Lower bounds from smaller clusters, for charges (+5, −1, −1, −1, −2) of masses (2, 2, 2, 1.5, 1)

Five point charges move in continuous three-dimensional space, with H = Σ pᵢ²/2mᵢ + Σᵢ<ⱼ qᵢqⱼ/rᵢⱼ and ħ = 1. Particles 1 to 5 have charges +5, −1, −1, −1, −2 and masses 2, 2, 2, 1.5, 1. E is the bottom of the spectrum, at zero total momentum, with identical particles symmetric in space. Labels such as 12 name groups of particles. Bound E by splitting H.

Bounds are rounded outwards (lower ones down, upper ones up). Gaps, and percentages of them, come from the printed numbers.

If H is split into pieces, E is at least the sum of their ground energies. An attraction −g/r with kinetic energy νk²/2, where the momentum k is conjugate to the separation, has the ground energy −g²/(2ν). An isolated pair has ν = 1/mᵢ + 1/mⱼ:
attracting pairs | g | ν | energy alone
12, 13 | 5 | 1 | −12.5
14 | 5 | 7/6 | −75/7
15 | 10 | 1.5 | −100/3

Drop the repulsions (23, 24, 25, 34, 35, 45) and divide each particle's kinetic energy equally among its attractions. Rounded down, the pairs get ν₁₂ = ν₁₃ = 0.625; ν₁₄ = 19/24; ν₁₅ = 1.125, so E ≥ −½[2 × 25/0.625 + 25/(19/24) + 100/1.125] ≥ −100.24. Better, particle 1 gives 0.25 to 12, 0.25 to 13 and 0.5 to 15. Then ν₁₂ = ν₁₃ = 0.625; ν₁₄ = 2/3; ν₁₅ = 1.25, and E ≥ −½[2 × 25/0.625 + 25/(2/3) + 100/1.25] = −98.75.

At zero total momentum p₁ can be eliminated, and any combination Σcₙpₙ with cⱼ − cᵢ = 1 (and c₁ = 0) is conjugate to the separation of i and j. A semidefinite program picks
k₁₂ = p₂ + 0.235p₃ + 0.241p₄ + 0.156p₅, ν₁₂ = 0.852
k₁₃ = 0.235p₂ + p₃ + 0.241p₄ + 0.156p₅, ν₁₃ = 0.852
k₁₄ = 0.177p₂ + 0.177p₃ + p₄ + 0.116p₅, ν₁₄ = 0.995
k₁₅ = 0.218p₂ + 0.218p₃ + 0.221p₄ + p₅, ν₁₅ = 1.443
To three decimals, Σνk² is 0.999p₂² + 0.999p₃² + 1.164p₄² + 1.498p₅² + p₂·p₃ + 0.998p₂·p₄ + 0.998p₂·p₅ + 0.998p₃·p₄ + 0.998p₃·p₅ + 0.997p₄·p₅, and twice the kinetic energy is p₂² + p₃² + 1.167p₄² + 1.5p₅² + p₂·p₃ + p₂·p₄ + p₂·p₅ + p₃·p₄ + p₃·p₅ + p₄·p₅. Unrounded, the latter minus the former is positive semidefinite. So E ≥ −½[2 × 25/0.852 + 25/0.995 + 100/1.443] ≥ −76.56.

A triple can also keep part of a repulsion. Each takes a positive part of the kinetic form, which fixes its three ν (rounded here, with their shares of the isolated values; the rest of each is spent in triples that lack that pair). Its energy is at least inf (hφ)/φ for its Hamiltonian h and any φ > 0 (Barta). Here log φ is a polynomial of 255 terms in compactified distances, and Bernstein expansions verify the infimum. With optimized shares:
123: potential −1.3/r₁₂ − 1.3/r₁₃ + 1/r₂₃, with ν₁₂ = 0.2681 (27%), ν₁₃ = 0.2681 (27%), ν₂₃ = 0.1557 (16%). Its pair 12 alone would have −3.152, and the triple is above −3.937.
124 (and likewise 134): potential −1.1/r₁₂ − 1.225/r₁₄ + 1/r₂₄, with ν₁₂ = 0.2336 (23%), ν₁₄ = 0.2946 (25%), ν₂₄ = 0.1688 (14%). Its pair 12 alone would have −2.590, and the triple is above −3.004.
125 (and likewise 135): potential −2.6/r₁₂ − 3.6/r₁₅ + 2/r₂₅, with ν₁₂ = 0.4431 (44%), ν₁₅ = 0.5365 (36%), ν₂₅ = 0.4393 (29%). Its pair 15 alone would have −12.08, and the triple is above −13.424.
145: potential −2.55/r₁₄ − 2.8/r₁₅ + 2/r₄₅, with ν₁₄ = 0.4994 (43%), ν₁₅ = 0.4213 (28%), ν₄₅ = 0.4501 (27%). Its pair 15 alone would have −9.305, and the triple is above −10.134.
So E ≥ −3.937 − 2 × 3.004 − 2 × 13.424 − 10.134 ≥ −46.93.

From above, 300 correlated Gaussians give E ≤ −45.61, in ball arithmetic. Relative to that energy:
pieces | E ≥ | gap | seconds
pairs, equal shares | −100.24 | 120% | –
pairs, tuned shares | −98.75 | 117% | –
pairs, mixed momenta | −76.56 | 68% | 0.03
triples | −46.93 | 2.9% | 94
Thus −46.93 ≤ E ≤ −45.61, from the row for triples. Triples close 96% of the gap that pairs leave.

The rest is uncertified. The triples' own trial energies add up to −46.72, so up to about 16% of their gap comes from bounding them, and the rest from the splitting. With the repulsions dropped, the best triples would give about −75.9. In the Gaussian state the repulsion is 2.37 (23), 3.76 (24, 34), 11.5 (25, 35) and 4.40 (45), or 71% of the pairs' gap of 30.95. Each triple's mean in that state exceeds its bound. The last column is the loss, relative to |E|, of the best splitting without that triple and its copies.
triple | mean | excess, over all copies | loss without it
123 | −3.765 | 0.172 | 5.6%
124 (×2) | −2.846 | 0.316 | 9.8%
125 (×2) | −13.127 | 0.594 | 29%
145 | −9.905 | 0.229 | 12%

The relaxations' optimal ⟨1/r⟩, beside the Gaussian state's:
pairs | coupling | pairs' optimum | triples' optimum | Gaussians
12, 13 | −5 | 5.87 | 3.9 | 3.79
14 | −5 | 5.03 | 2.9 | 2.66
15 | −10 | 6.93 | 6.1 | 6.21
23 | +1 | dropped | 2.2 | 2.37
24, 34 | +1 | dropped | 1.8 | 1.88
25, 35 | +2 | dropped | 2.7 | 2.88
45 | +2 | dropped | 2.1 | 2.20